Moment bounds for a linear trimer of e_g ions with seven electrons

The cluster has six orbitals and seven electrons, with model parameters in eV:
- ions A and C: orbitals z² and x²−y² at ε = 0, with x²−y² raised by 0.5; U = 5, J = 0.8
- ion B: orbitals z² and x²−y² at ε = −2, with x²−y² raised by 0.5; U = 5, J = 0.8
Each atom has Σ εᵢnᵢ + U Σ nᵢ↑nᵢ↓, plus Kanamori's (U − 5J/2)nᵢnⱼ − 2J Sᵢ·Sⱼ + J(c†ᵢ↑c†ᵢ↓cⱼ↓cⱼ↑ + h.c.) for each pair of its orbitals. The hopping −t Σσ (c†ᵢσ cⱼσ + h.c.) has t = 0.8 for A(z²)–B(z²) and B(z²)–C(z²); t = 0.2 for A(x²−y²)–B(x²−y²) and B(x²−y²)–C(x²−y²).

E(S) is this finite model's lowest energy with total spin S, measured from 11.7 eV, the rounded minimum without hopping. Do high-degree operators on single atoms or bilinears between atoms give the better lower bound?

Bounds are rounded outwards (lower ones down, upper ones up). Gaps and percentages come from the printed numbers.

Writing n(s) for n electrons with spin s, the interacting atoms have these lowest energies at and near their fillings:
- A and C: 1(1/2) at 0; 2(0) at 4.557; 2(1) at 3.1; 3(1/2) at 11.5
- B: 2(0) at 0.557; 2(1) at −0.9; 3(1/2) at 5.5; 4(0) at 15

Without hopping, a lowest state has 2(1) on A, 3(1/2) on B and 2(1) on C, at 3.1 + 5.5 + 3.1. With it, numerical eigenvectors give E(1/2) ≤ −0.5415, E(3/2) ≤ −0.5333 and E(5/2) ≤ −0.5099. For certified lower bounds we minimize ⟨H⟩ over symmetric moments that make ⟨X†Y⟩ positive semidefinite for X and Y in one list for the whole cluster, in a state annihilated by Σnᵢ − 7, by the total Sᶻ − S and S⁺, and by operators that lead to an impossible sector. The list always has 1, c, c† and the bilinears within each atom.

One route adds the bilinears between atoms, which gives the D, Q and G conditions. The other makes each interacting atom's density matrix positive, and adds the spin-½ parts of its cubic operators c†cc and quintic ones c†c†ccc, with adjoints, in which just one orbital, a hopping one, appears an odd number of times. For example, with A's orbitals numbered in order, the commutator of c₁↑ with that atom's energy is 5n₁↓c₁↑ + 2.6n₂↑c₁↑ + 3.4n₂↓c₁↑ − 0.8S⁻₂c₁↓ + 0.8c†₁↓c₂↓c₂↑. Spin dressing adds Sᶻc↑ + S⁻c↓, with an ion's spin and another atom's hopping electron.

constraints | moments for each S | seconds | E(1/2) ≥ | E(3/2) ≥ | E(5/2) ≥ | gap/|E(1/2)|
atomic density matrices | 114, 114, 114 | 0.3 | −2.225 | −1.840 | −0.5100 | 311%
those + cubic | 266, 266, 266 | 0.9 | −0.801 | −0.727 | −0.5100 | 48%
those + cubic + quintic | 610, 610, 610 | 1.9 | −0.736 | −0.672 | −0.5100 | 36%
DQG | 274, 274, 274 | 0.6 | −0.756 | −0.5559 | −0.5100 | 40%
DQG + atomic density matrices | 284, 284, 284 | 1.3 | −0.693 | −0.5439 | −0.5100 | 28%
both routes | 732, 732, 732 | 3.7 | −0.6366 | −0.5352 | −0.5100 | 18%
both + spin dressing | 930, 930, 930 | 9.7 | −0.5654 | −0.5344 | −0.5100 | 4.4%

For the doublet, which hopping takes down to −0.542 eV, the two routes do about equally well. The trial states put the quartet 8.2 meV above the doublet, and the table proves at least 7.1 meV. These are some uncertified optimal moments for S = 1/2, each rounded on its own, where a hop is Σσ (c†c + h.c.).

mean of | first row | with cubic | DQG | last row | trial state, symmetrized
electrons in A(z²) | 1.000 | 1.073 | 1.125 | 1.096 | 1.095
electrons in A(x²−y²) | 1.000 | 1.019 | 1.028 | 1.001 | 1.000
electrons in B(z²) | 1.396 | 1.573 | 1.548 | 1.766 | 1.811
electrons in B(x²−y²) | 1.604 | 1.243 | 1.145 | 1.040 | 1.001
spin squared on A | 1.999 | 1.837 | 1.767 | 1.855 | 1.873
spin squared on B | 0.750 | 0.952 | 1.088 | 0.941 | 0.935
hop A(z²)–B(z²) | 1.298 | 0.804 | 0.750 | 0.639 | 0.612
hop A(x²−y²)–B(x²−y²) | 1.127 | 0.588 | 0.345 | 0.198 | 0.089
spin product of A and B | −0.380 | −0.412 | −0.512 | −0.192 | −0.082

Scaling every hopping changes the comparison as follows, leaving out S = 5/2 (within 1 meV throughout).

S | factor | E(S) ≤ | with cubic | gap | DQG | gap
1/2 | 0.25 | −0.0363 | −0.0466 | 28% | −0.0442 | 22%
1/2 | 0.5 | −0.1429 | −0.1972 | 38% | −0.1984 | 39%
1/2 | 2 | −1.9077 | −2.671 | 40% | −2.386 | 25%
1/2 | 4 | −6.3227 | −7.370 | 17% | −6.719 | 6.3%
3/2 | 0.25 | −0.03783 | −0.0452 | 19% | −0.03877 | 2.5%
3/2 | 0.5 | −0.1466 | −0.1870 | 28% | −0.1516 | 3.4%
3/2 | 2 | −1.7925 | −2.337 | 30% | −1.893 | 5.6%
3/2 | 4 | −6.1717 | −6.459 | 4.7% | −6.1849 | 0.21%